Partition function of an Ising ferromagnet on a 2×4 grid with both diagonals

Spins σ = ±1 on sites a to h have H = −ΣJσσ′ over 16 bonds.
J = 1: ab, ae, af, bc, be, bf, bg, cd, cf, cg, ch, dg, dh, ef, fg, gh
Bound ln Z at kT = 3.

Bounds are rounded outwards (lower ones down, upper ones up), and the gaps between them come from the printed numbers.

As a trial state, keep only the tree af, bf, cf, cg, dg, ef, gh. Correlations multiply along it, with t = tanh(1/3) = 0.3215, so the other bonds' J⟨σσ⟩ are: ab via f, t²; ae via f, t²; bc via f, t²; be via f, t²; bg via fc, t³; cd via g, t²; ch via g, t²; dh via g, t²; fg via c, t². Gibbs–Bogoliubov adds (8t² + t³)/T to 8 ln 2 + 7 ln cosh(1/3), so ln Z ≥ 6.213. Retuning the tree's correlations gives 6.775, with cg moving most, to 0.86.

If a random tree contains each bond with probability ρ, then H is the mean of tree models with couplings J/ρ, and convexity bounds ln Z from above. With the three trees
ab, ae, bc, bg, cf, dg, dh
af, bf, bg, cd, cg, ef, gh
ab, be, ch, dh, ef, fg, gh
equally likely, ln Z ≤ 8 ln 2 + (10/3) ln cosh(1/2) + (11/3) ln cosh(1) ≤ 7.537. Over all 2,304 spanning trees, ρ is the effective resistance: 1/3 on bf, cg; 5/12 on bc, bg, cf, fg; 11/24 on ab, af, be, cd, ch, dg, ef, gh; 1/2 on ae, dh. That gives 7.422.

Any n sites can hold Σρ ≤ n − 1, and within that limit the best ρ evens out |J|/ρ. The densest part is the whole graph, with Σ|J| = 16 for seven tree bonds. So ln Z ≤ 8 ln 2 + 7 ln cosh(16/21) ≤ 7.407, whatever the signs.

Splitting Z by the relative signs of some spins merges them into one, which feels the sum of their fields. Each line bounds one branch's ln Z with its own best ρ, after any constant ΣJσσ′/T among the merged spins.
b = f: field 2a + 2c + 2e + 2g; 1/3 + 7 ln 2 + 6 ln cosh(5/6) ≤ 7.065
b = −f: field 0; −1/3 + 7 ln 2 + 3 ln cosh(2/3) + ln cosh(1/3) ≤ 5.196
b = f = c: field 2a + d + 2e + 3g + h; 1 + 6 ln 2 + ln cosh(1) + 4 ln cosh(5/6) ≤ 6.8455
b = f = −c: field 2a − d + 2e + g − h; −1/3 + 6 ln 2 + 2 ln cosh(5/6) + 3 ln cosh(2/3) ≤ 5.0744
b = −f = c: field d + g + h; −1/3 + 6 ln 2 + 3 ln cosh(2/3) + ln cosh(1/3) ≤ 4.5026
b = −f = −c: field −d − g − h; −1/3 + 6 ln 2 + 3 ln cosh(2/3) + ln cosh(1/3) ≤ 4.5026
b = f = c = d: field 2a + 2e + 4g + 2h; 4/3 + 5 ln 2 + ln cosh(4/3) + ln cosh(1) + 2 ln cosh(5/6) ≤ 6.5667
b = f = c = −d: field 2a + 2e + 2g; 2/3 + 5 ln 2 + 2 ln cosh(5/6) + ln cosh(2/3) + ln cosh(1/3) ≤ 5.0209
b = f = −c = d: field 2a + 2e + 2g; −2/3 + 5 ln 2 + 2 ln cosh(5/6) + ln cosh(2/3) + ln cosh(1/3) ≤ 3.6875
b = f = −c = −d: field 2a + 2e − 2h; 5 ln 2 + 2 ln cosh(5/6) + ln cosh(2/3) + ln cosh(1/3) ≤ 4.3542
b = −f = c = d: field 2g + 2h; 5 ln 2 + 2 ln cosh(5/6) + ln cosh(1/3) ≤ 4.1467
b = −f = c = −d: field 0; −2/3 + 5 ln 2 + 2 ln cosh(1/3) ≤ 2.9082
b = −f = −c = d: field 0; −2/3 + 5 ln 2 + 2 ln cosh(1/3) ≤ 2.9082
b = −f = −c = −d: field −2g − 2h; 5 ln 2 + 2 ln cosh(5/6) + ln cosh(1/3) ≤ 4.1467
The table sums Z over these branches and those of further splits, giving each its own retuned tree for the lower bound. The spins are picked greedily for the upper bound, in an untimed search. Gaps are relative to ln Z − 8 ln 2, which by enumeration is 1.432.
spins merged | ln Z ≥ | ln Z ≤ | gap | time
bf | 6.849 | 7.209 | 25% | 0.06 s
bfc | 6.909 | 7.155 | 17% | 0.1 s
bfcd | 6.957 | 7.042 | 5.9% | 0.1 s
bfcda | 6.972 | 6.997 | 1.7% | 0.1 s

Of twelve rings of 3 bonds, none is frustrated; of 17 rings of 4 bonds, none is frustrated. Enumeration gives the levels −16 (×2), −10 (×8), −8 (×6), −6 (×16), … and ln Z = 6.977. Bethe's choice ρ = 1 gives 6.418, which the bounds already show to be too low. At other temperatures, without branching, ln Z is bounded as follows.
T | tree ≥ | exact | reweighted ≤
12 | 5.57 | 5.61 | 5.68
6 | 5.70 | 5.83 | 6.05
3/2 | 11.44 | 11.46 | 11.69
3/4 | 22.02 | 22.03 | 22.05